Three qubits on a chain with ZZ coupling, and one mode with transverse coupling

With Pauli matrices X, Y, Z and an untruncated oscillator a, in units of a's quantum,
H = 0.5(Z₁ + Z₂ + Z₃) + 0.25(Z₁Z₂ + Z₂Z₃) + a†a + 0.5(X₁ + X₂ + X₃)(a + a†).
Bound the ground energy E from below, by sums of squares and by constraints on the ground state's moments.

Bounds are rounded outwards (lower ones down, upper ones up). Gaps and percentages come from the printed numbers, unless stated otherwise.

H is real and commutes with Z₁Z₂Z₃(−1)^(a†a) and the relabelling (3 → 1, 1 → 3). A Ritz state with up to 16 quanta gives E ≤ −2.4905567, which is S ≈ 1.49 below the uncoupled level at −1.000. Dropping the square A†A with A = 0.5(X₁ + X₂ + X₃) + a leaves −0.75 + 0.5(Z₁ + Z₂ + Z₃) − 0.5(X₁X₂ + X₁X₃ + X₂X₃) + 0.25(Z₁Z₂ + Z₂Z₃), so E ≥ −2.6449, a gap of 0.10 S.

Any other squares A†A may be dropped too, if what remains acts on the qubits alone. Letting A combine a, a† and qubit operators of the same symmetry gives −2.5127, closing 86% of that gap. Further terms in A, the best pair first, with the runners-up in brackets:
X₁X₃a and X₁X₃a†: −2.5001, 94% closed (in their place, the pair with Z₁Z₂Z₃a would reach about −2.5008 and that with Y₁Z₂Y₃a −2.5017).
Y₁Z₂Y₃a and Y₁Z₂Y₃a†: −2.4942, 98% closed (in their place, the pair with Z₁Z₂Z₃a would reach about −2.4942 and that with Z₂a −2.4959).
Z₁Z₂Z₃a and Z₁Z₂Z₃a†: −2.4918, 99% closed (in their place, the pair with (Y₁Y₂Z₃a + Z₁Y₂Y₃a) would reach about −2.4923 and that with Z₂a −2.4935).

Allowing every A that is linear in the oscillator is the same as minimizing ⟨H⟩ over moments of degree 2 with all ⟨A†A⟩ ≥ 0, and gives −2.49097. An eigenstate also has ⟨[H, O]⟩ = 0, which that optimum violates. Of the most violated cases, these four gain most, with shares from unrounded bounds:
[H, X₁X₃a²] = −X₁a − X₃a − X₁X₂X₃a − 2X₁X₃a² + i(X₁Y₃a² + Y₁X₃a²) + 0.5i(X₁Z₂Y₃a² + Y₁Z₂X₃a²) has the mean −0.015. Imposed alone, it closes 3.5% of what is left.
[H, X₂a] = −0.5 − 0.5(X₁X₂ + X₂X₃) − X₂a + iY₂a + 0.5i(Z₁Y₂a + Y₂Z₃a) has the mean 0.0035. Imposed alone, it closes 2.5% of what is left.
[H, X₁Z₃a] = −0.5Z₃ − 0.5iX₁Y₃ − 0.5X₁X₂Z₃ − X₁Z₃a + iY₁Z₃a + 0.5iY₁Z₂Z₃a − i(X₁Y₃a² + X₁Y₃a†a) has the mean 0.0035. Imposed alone, it closes 1.5% of what is left.
[H, X₁X₂X₃a] = −0.5(X₁X₂ + X₁X₃ + X₂X₃) − X₁X₂X₃a + i(X₁X₂Y₃a + X₁Y₂X₃a + Y₁X₂X₃a) has the mean −0.0026. Imposed alone, it closes under 1% of what is left.
A ground state has ⟨O†[H, O]⟩ ≥ 0 as well, since O cannot lower its energy. One case limits the fourth moment:
O = a²: ⟨X₁a†²a + X₂a†²a + X₃a†²a + 2a†²a²⟩ ≤ 0.

In the table O runs over the products whose commutator fits the degree, and ⟨Oᵢ†[H, Oⱼ]⟩ is a positive matrix. A row keeps the bound from a subset of its constraints if that came out higher.
constraints | moments | lower bound | gap/S | time
degree 2: squares | 67 | −2.49097 | 2.8e-4 | 20 ms
and [H, O] | 67 | −2.490581 | 1.6e-5 | 30 ms
and O†[H, O] | 67 | −2.490581* | 1.6e-5 | 0.2 s
degree 4: squares alone | 161 | −2.49097 | 2.8e-4 | 0.1 s
and O†[H, O] for O = a² | 161 | −2.49074 | 1.2e-4 | 0.1 s
and [H, O] | 161 | −2.4905582 | 1.0e-6 | 0.1 s
and O†[H, O] | 161 | −2.4905582* | 1.0e-6 | 2 s
*Proved, but the solver was too inaccurate to tell whether these constraints give more.
Squares of degree 4 alone gain nothing, as their quartic terms cannot cancel. The solver's residuals are bounded with the ground state's ‖aᵏψ‖ ≤ 1.5ᵏ, which follows from taking those powers for O. Maximizing ⟨H⟩ under the last row's constraints gives E ≤ −2.4879 with no trial state.

With ⟨H⟩ held below the Ritz bound, the sixth row encloses these moments of the equal mixture of ground states:
moment | first row's optimum (uncertified) | proved
⟨Z₁⟩ | −0.309 | [−0.3124, −0.3123]
⟨Z₂⟩ | −0.216 | [−0.2233, −0.2229]
⟨Z₁Z₂⟩ | −0.025 | [−0.0148, −0.0143]
⟨X₁a⟩ | −1.354 | [−1.3529, −1.3528]
⟨X₂a⟩ | −1.377 | [−1.3755, −1.3754]
⟨a²⟩ | 2.042 | [2.0405, 2.0407]
⟨a†a⟩ | 2.024 | [2.0217, 2.0220]